Interstitial ordering on the stacked triangular lattice, with V₁, V₂ and V₃

The infinite stacked triangular lattice consists of the integer points (x, y, z), with metric R² = x² + xy + y² + 2z². Each site has an occupation n = 0 or 1, and H = Σ V nᵢnⱼ, counting each pair once, with couplings labelled by symmetry class. The particles model guest atoms in the galleries of a layered host, ignoring any lower symmetry of the host.

class | R² | example | pairs per site
1 | 1 | (0,0,0) to (1,0,0) | 3
2 | 2 | (0,0,0) to (0,0,1) | 1
3 | 3 | (0,0,0) to (1,0,1), Δz = ±1 | 6

Bound the least energy per site E₀ at each filling θ from 0 to 1/2, for (V₁, V₂, V₃) = (5, 2, 2), (10, −2, 3), (4, −1, −1), (4, 3, 1) and (10, 6, 9).

With spatial averages θ = ⟨n⟩ and P = ⟨nᵢnⱼ⟩, the energy per site is E = 3V₁P₁ + V₂P₂ + 6V₃P₃. An inequality that holds in every state of a small cluster can be averaged over all the cluster's symmetry images. That makes it a linear constraint on these moments in any configuration, periodic or not. Below, a, b, c, … are the values on a cluster's sites, in order, and brackets give the classes of their pairs. Coexisting domains of two structures attain the chord between their points (θ, E). Kanamori's method proves a chord to be E₀ by writing E minus the chord as a sum of nonnegative terms.

For (5, 2, 2), E = 15P₁ + 2P₂ + 12P₃. A search of periodic cells suggests these structures, with moments (θ, P₁, P₂, P₃):
I: the empty lattice; (0, 0, 0, 0); E = 0
II: particles only where 2x − 2y + 3z ≡ 0 mod 6 (6-site cell); (1/6, 0, 0, 0); E = 0
III: particles only where x − y ≡ 0 mod 3 (3-site cell); (1/3, 0, 1/3, 0); E = 2/3
IV: particles only where 2x − 2y + 3z ≡ 0, 1, 4 mod 6 (6-site cell); (1/2, 1/6, 1/3, 1/6); E = 31/6

Chord I–II is exact, as E = 15P₁ + 2P₂ + 12P₃ ≥ 0.
On the 6-site cluster a (0,0,0), b (1,0,0), c (0,1,0), d (0,0,1), e (1,0,1), f (0,1,1) [ab, ac, bc, de, df, ef in class 1; ad, be, cf in 2; ae, af, bd, bf, cd, ce in 3], the integer N = a+b+c+d+e+f has ⟨N⟩ = 6θ and ⟨N²⟩ = 6θ + 12P₁ + 6P₂ + 12P₃, so (N−1)(N−2) ≥ 0 gives L₁ = 1 − 6θ + 6P₁ + 3P₂ + 6P₃ ≥ 0.
Chord II–III is exact, as E − (4θ − 2/3) = (2/3)L₁ + 11P₁ + 8P₃ ≥ 0.
On the triangle a (0,0,0), b (0,1,0), c (1,0,1) [ab in 1; ac, bc in 3], (a+b+c−1)(a+b+c−2) ≥ 0 gives L₂ = 1 − 3θ + P₁ + 2P₃ ≥ 0.
On (0,0,0), (1,0,0), (0,1,0) [all pairs in class 1], (a+b+c−1)(a+b+c−2) ≥ 0 gives L₃ = 1 − 3θ + 3P₁ ≥ 0.
On the sites of L₁, N = a+b+c+d+e+f has ⟨N⟩ = 6θ and ⟨N²⟩ = 6θ + 12P₁ + 6P₂ + 12P₃, so (N−2)(N−3) ≥ 0 gives L₄ = 1 − 4θ + 2P₁ + P₂ + 2P₃ ≥ 0.
Chord III–IV is exact, as E − (27θ − 25/3) = 4L₂ + (7/3)L₃ + 2L₄ ≥ 0.

So at chemical potential μ the ground state has θ = 1/6 for 0 < μ < 4 and θ = 1/3 for 4 < μ < 27. A linear program at fixed θ also bounds E₀, starting from the range that the one-site moment leaves each term alone (Fréchet's inequalities). The table gives its bound at the θ of II, III and IV as larger clusters are admitted, and the worst gap there, relative to the 23/9 by which III beats a random arrangement with the same θ, which has E = 29/9.

θ | 1/6 | 1/3 | 1/2 | gap
each term alone (Fréchet) | 0 | 0 | 0 | 202%
plus L on ≤ 3 sites | 0 | 0 | 9/2 | 26%
plus L on ≤ 6 sites | 0 | 2/3 | 31/6 | 0

For (10, −2, 3), E = 30P₁ − 2P₂ + 18P₃. The candidates are:
I: θ = 0, E = 0
III: θ = 1/3, E = −2/3
V: vacancies only where x − y ≡ 0 mod 3 (3-site cell); (2/3, 1/3, 2/3, 1/3); E = 44/3

On (0,0,0), (0,0,1) [in class 2], L₅ = ⟨b(1−a)⟩ = θ − P₂ ≥ 0.
Chord I–III is exact, as E + 2θ = 2L₅ + 30P₁ + 18P₃ ≥ 0.
Chord III–V is exact, as E − (46θ − 16) = 9L₂ + 7L₃ + 2L₅ ≥ 0.
So θ = 1/3 for −2 < μ < 46.

For (4, −1, −1), E = 12P₁ − P₂ − 6P₃. The candidates are:
I: θ = 0, E = 0
VI: particles only where x − y − z ≡ 0 mod 3 (3-site cell); (1/3, 0, 0, 1/6); E = −1
VII: vacancies only where x − y − z ≡ 0 mod 3 (3-site cell); (2/3, 1/3, 1/3, 1/2); E = 2/3

On a (0,0,0), b (1,0,0), c (0,1,0), d (0,0,1), e (1,0,1) [ab, ac, bc, de in 1; ad, be in 2; ae, bd, cd, ce in 3], N = a+b+c−d−e has ⟨N⟩ = θ and ⟨N²⟩ = 5θ + 8P₁ − 4P₂ − 8P₃, so N(N−1) ≥ 0 gives L₆ = θ + 2P₁ − P₂ − 2P₃ ≥ 0.
Chord I–VI is exact, as E + 3θ = 3L₆ + 6P₁ + 2P₂ ≥ 0.
On the sites of L₂, (a+b−c)(a+b−c−1) ≥ 0 gives L₇ = θ + P₁ − 2P₃ ≥ 0.
Chord VI–VII is exact, as E − (5θ − 8/3) = (8/3)L₃ + L₆ + 2L₇ ≥ 0.
So θ = 1/3 for −3 < μ < 5. At θ = 1/3 the linear program's bound, with Fréchet's inequalities always kept, drops from −1 to −4/3 without L₆. No other single L matters there.

For (4, 3, 1), E = 12P₁ + 3P₂ + 6P₃. The candidates are:
I: θ = 0, E = 0
II: θ = 1/6, E = 0
VI: θ = 1/3, E = 1
VIII: particles only where y + z ≡ 0 mod 2 (2-site cell); (1/2, 1/6, 0, 1/3); E = 4

Chord I–II is exact, as E = 12P₁ + 3P₂ + 6P₃ ≥ 0.
Chord II–VI is exact, as E − (6θ − 1) = L₁ + 6P₁ ≥ 0.
Chord VI–VIII is exact, as E − (18θ − 5) = 2L₃ + 3L₄ ≥ 0.
So θ = 1/6 for 0 < μ < 6 and θ = 1/3 for 6 < μ < 18.

For (10, 6, 9), E = 30P₁ + 6P₂ + 54P₃. The candidates are:
I: θ = 0, E = 0
II: θ = 1/6, E = 0
III: θ = 1/3, E = 2
IX: particles only where z ≡ 0 mod 2 (2-site cell); (1/2, 1/2, 0, 0); E = 15

Chord I–II is exact, as E = 30P₁ + 6P₂ + 54P₃ ≥ 0.
Chord II–III is exact, as E − (12θ − 2) = 2L₁ + 18P₁ + 42P₃ ≥ 0.
Chord III–IX is exact, as E − (78θ − 24) = 18L₂ + 6L₄ + 6P₃ ≥ 0.
So θ = 1/6 for 0 < μ < 12 and θ = 1/3 for 12 < μ < 78.

The searches whose results were kept took 0.02 s, with candidate clusters and inequalities already listed.